An off-centre donor in a parabolic dot

The confinement has ω_x = 1, ω_y = 1 and ω_z = 0.5. In effective atomic units and without spin, H = ½p² + ½(x − 1)² + ½y² + 0.125z² − 1/r. Enclose E, the lowest level with odd parity under y → −y and even parity under z → −z, in the 3D continuum.

Bounds, including intermediate ones, are rounded outwards (lower ones down, upper ones up). Gaps and percentages come from the printed numbers.

Expanded, H = H₀ − 1/r with H₀ = ½p² + ½ρ² + 0.125z² − x + 0.5, where ρ² = x² + y². Its normal modes have Ω = 1 along x; Ω = 1 along y, with one quantum of 1 for the odd parity; Ω = 0.5 along z. So its spectrum in the sector starts at E₀ = 2.25.

Dropping the harmonic terms leaves the Coulomb level n = 2, so E ≥ −1/8. Giving 0.15p² to the attraction puts its level n = 2 at −0.125/0.3. Then H₀ − 0.15p² starts at 2.25·√0.7 ≥ 1.8824. Together, E ≥ 1.4657. From above, the trial function r e^(−λr) with nℓ, abs(m) = 2p, 1 has ⟨H⟩ = 0.5λ² − 0.5λ + 0.5 + 3.1875/λ², and λ = 1.7 gives E ≤ 2.1980.

To prove E ≥ ε, show that H − ε has no negative eigenvalue. For a share t of the kinetic energy, write H − ε = [t(p² + λ²)/2 − 1/r] + W. The bracket is diagonal in the Sturmians, which are Coulomb functions with the common exponent λ and ⟨1/r⟩ = 1. Its entries are tλn − 1, with n = radial nodes + ℓ + 1, so only the first few are negative. If W ≥ 0, then W ≥ WP(PWP)⁻¹PW for any projector P (Aronszajn), and with P on a few Sturmians that leaves a finite matrix. For one function φ, with w = ⟨s, Wφ⟩ on each Sturmian s, the determinant changes sign, so that one negative eigenvalue is lifted, if ⟨φ, Wφ⟩ + Σw²/(tλn − 1) < 0. Sturmians left out of a table have w = 0.

Take t = 0.21, λ = 2 and ε = 1.579. Then H₀ − 0.105p² starts at 2.25·√0.79 ≥ 1.9998. That is at least ε + tλ²/2 = 1.999, so W ≥ 0. For the single Sturmian φ with nℓ, abs(m) = 2p, 1,
  Wφ = [3.16/r − 3.079 + ½ρ² + 0.125z² − x]φ.
The table has each operator's element between s and φ at λ = 1. By scaling, w is their sum with the weights −3.079/2 = −1.5395, 0.5/2³ = 0.0625, 0.125/2³ = 0.015625 and −1/2² = −0.25, plus 3.16 for s = φ.
s (nℓ, abs(m)) | overlap | ρ² | z² | x | w | tλn − 1 | w²/(tλn − 1)
2p, 1 | 2 | 12 | 3 | 0 | 0.8779 | −0.16 | −4.817
3p, 1 | −1 | −18 | −9/2 | 0 | 0.3442 | 0.26 | 0.4557
3d, 2 | 0 | 0 | 0 | −3 | 0.7500 | 0.26 | 2.163
4p, 1 | 0 | 18√10/5 | 9√10/10 | 0 | 0.7560 | 0.68 | 0.8405
4d, 2 | 0 | 0 | 0 | √6/2 | −0.3062 | 0.68 | 0.1379
4f, 1 | 0 | −8√15/5 | 8√15/5 | 0 | −0.2905 | 0.68 | 0.1241
5p, 1 | 0 | −6√5/5 | −3√5/10 | 0 | −0.1782 | 1.1 | 0.02887
5f, 1 | 0 | 2√30/5 | −2√30/5 | 0 | 0.1027 | 1.1 | 0.009588
The last column and ⟨φ, Wφ⟩ = 0.8779 add up to −0.18 < 0. That lifts the bracket's only negative entry, so E ≥ 1.579.

Now P takes all Sturmians with n ≤ N. The upper bound is Rayleigh–Ritz's in the same shells, with its own λ, and both are checked in interval arithmetic.
N | functions | λ | t | lower | upper | gap/binding | seconds, given λ
2 | 1 | 2.1 | 0.197 | 1.581 | 2.20 | 0.98 | 0.03
3 | 3 | 2.7 | 0.135 | 1.600 | 1.81 | 0.33 | 0.02
4 | 7 | 3 | 0.1127 | 1.6121 | 1.691 | 0.13 | 0.04
6 | 22 | 3 | 0.1112 | 1.62062 | 1.6273 | 0.011 | 0.07
8 | 50 | 3 | 0.1111 | 1.62138 | 1.62206 | 0.0011 | 0.1
11 | 125 | 4 | 0.06872 | 1.6215534 | 1.6215652 | 1.9e-5 | 0.5
15 | 308 | 4 | 0.06871 | 1.62155584 | 1.62155627 | 6.8e-7 | 3
The binding energy obeys 0.62844373 ≤ E₀ − E ≤ 0.62844416, and relative gaps use its lower end. The earlier lower bounds fall short of the best upper one by 278% (free atom), 25% (shared kinetic energy) and 6.8% (one-function projection).

Keeping only the lowest angular momenta, at N = 11 and the same λ, with t searched afresh:
max ℓ | its weight in ψ at N = 15 (uncertified) | lower | upper
1 | 0.7031 | 1.47 | 2.05
2 | 0.2457 | 1.606 | 1.715
3 | 0.0425 | 1.6199 | 1.643
4 | 0.0075 | 1.62136 | 1.6257
5 | 0.0011 | 1.621510 | 1.62239

The best Ritz function's moments (uncertified), with the first trial's in brackets, are ⟨1/r⟩ ≈ 0.673 (0.850), ⟨x²⟩ ≈ 1.13 (0.519), ⟨y²⟩ ≈ 1.35 (1.56), ⟨z²⟩ ≈ 0.760 (0.519) and ⟨x⟩ ≈ 0.810 (0).

Other levels, bounded the same way:
sector | level | lower | upper | level − E ≥ | ≤
even in y, even in z | 1 | 0.29535 | 0.29536 | −1.32621 | −1.32619
even in y, odd in z | 1 | 1.19163 | 1.19164 | −0.42993 | −0.42991
odd in y, odd in z | 1 | 2.27587 | 2.27588 | 0.65431 | 0.65433

The sector's lowest level of H + gx is concave in g, and its slope is the mean ⟨x⟩. So the chords between lower bounds at ±g and E ≤ 1.62155627 enclose that mean.
g | lower at g | lower at −g | mean ≥ | ≤
0.3 | 1.82433818 | 1.33603373 | 0.67 | 0.96
0.03 | 1.64543540 | 1.59684888 | 0.795 | 0.824
0.003 | 1.62398093 | 1.61912249 | 0.8082 | 0.8113